A Landau-level droplet of seven spin-polarized fermions at L = 26 with inverse-square repulsion: bounds from smaller clusters

Seven spin-polarized fermions in the plane are restricted to one Landau level, with orbitals of angular momentum 0, 1, 2, … and total angular momentum L = 26, which leaves 7 states. A pair of relative angular momentum m (odd) has the energy V_m = 1/m, which is 1/r² in the lowest level, scaled. Bound the least interaction energy E.

After allowing for any numerical error, bounds are rounded outwards (lower ones down, upper ones up), the certificate's constant down, and the first term of each S(x) up. Gaps come from the printed numbers.

The energy is Σ V_m n_m, where n_m ≥ 0 is the mean number of pairs with that m, so conditions on the n_m bound it from below. The m of the 21 pairs sum to 7/2 times the part of L that isn't in the centre of mass, so Σ m n_m ≤ 7·26/2 = 91, a mean m ≤ 13/3. The optimum, on the convex hull of V_m, is n₃ = 7 and n₅ = 14, with V₃ = 1/3 and V₅ = 0.2, so E ≥ 7·(1/3) + 14·0.2 → 5.13.

The guiding-centre structure factor at wave number √x is a mean square. Averaged over directions, that says S(x) = 3.5 exp(x/2) + Σ n_m L_m(x) ≥ 0, with Laguerre's L_m. With the first term rounded up, that optimum has S(0.8) ≈ 5.23 + 7·(−0.525) + 14·(−0.571) ≈ −6.4. Imposing it at 19 points up to x = 5 gives 8.21, at n₁ ≈ 3.76, n₃ ≈ 11.46, n₉ ≈ 5.34 and n₁₁ ≈ 0.438 (rounded afterwards). The rounded certificate is V_m ≥ 0.9656 − 0.0946 m + 0.645 L_m(0.8) + 0.015 L_m(1) for m = 1, 3, …, 25, so E ≥ 21·0.9656 − 0.0946·91 − 0.645·5.23 − 0.015·5.78 ≥ 8.20. The unrounded certificate, which isn't printed, proves the stronger 8.21.

Clusters give another bound. Let e_k(M) be the least energy of k particles with angular momentum M. Any k of the seven have the same energy per pair as the whole, and a mean internal M ≤ 26(k − 1)/6, so the lower convex hull of e_k over all M ≤ 26 bounds that energy. Only M near the mean are listed, but the hull also takes in the others, bounded by diagonalization or by the hull for k − 1.
k = 3, mean M ≤ 26/3: for M = 4 to 13, e₃ ≥ 2.5, 2, 1.3, 1.3, 1.3, 0.7543, 0.7543, 0.7236, 0.55, 0.55. The one internal state at M = 6 has (9 V₁ + 30 V₃ + 9 V₅)/16. The hull rests on M = 6 and 9, so E ≥ (21/3)·[(1/9)·1.3 + (8/9)·0.7543] ≥ 5.70.
k = 4, mean M ≤ 13: for M = 8 to 18, e₄ ≥ 3.9333, 3.3333, 2.7362, 2.7362, 2.4621, 2.4107, 1.817, 1.817, 1.7725, 1.7541, 1.2795. The hull rests on M = 10 and 14, so E ≥ (21/6)·[(1/4)·2.7362 + (3/4)·1.817] ≥ 7.16.
k = 5, mean M ≤ 52/3: for M = 13 to 22, e₅ ≥ 5.5595, 5.0025, 4.5215, 4.5215, 4.2936, 3.7861, 3.7861, 3.3085, 3.3085, 2.9873. The hull rests on M = 15 and 18, so E ≥ (21/10)·[(2/9)·4.5215 + (7/9)·3.7861] ≥ 8.29.
k = 6, mean M ≤ 65/3: for M = 17 to 26, e₆ ≥ 8.4142, 7.9499, 7.432, 6.96, 6.5727, 6.5727, 6.2664, 5.9419, 5.4401, 5.4401. The hull rests on M = 21 and 25, so E ≥ (21/15)·[(5/6)·6.5727 + (1/6)·5.4401] ≥ 8.93.

From above, the best single configuration, in the orbitals 0, 1, 3, 4, 5, 6, 7, has n₁, n₃, …, n₁₅ ≈ 6.78, 5.11, 3.52, 2.20, 1.88, 1.10, 0.42, 0 and, from all its unrounded n_m, E ≤ 9.85. Diagonalization gives 6.35, 5.44, 3.78, 2.04, 1.71, 1.15, 0.46, 0.08 and E ≤ 9.55.
bound | largest matrix | E ≥ | gap/9.55 | time
pairs | 1 | 5.13 | 46% | –
pairs and S(x) | 1 | 8.21 | 14% | 5 ms
k = 3 | 14 | 5.70 | 40% | 10 ms
k = 4 | 34 | 7.16 | 25% | 10 ms
k = 5 | 101 | 8.29 | 13% | 30 ms
k = 6 | 44 | 8.93 | 6.5% | 20 ms

For L = 23 to 28, the best of these methods, rerun at each L, put E in [10.11, 10.91], [9.69, 10.49], [9.28, 10.01], [8.93, 9.55], [8.60, 9.16], [8.27, 8.84].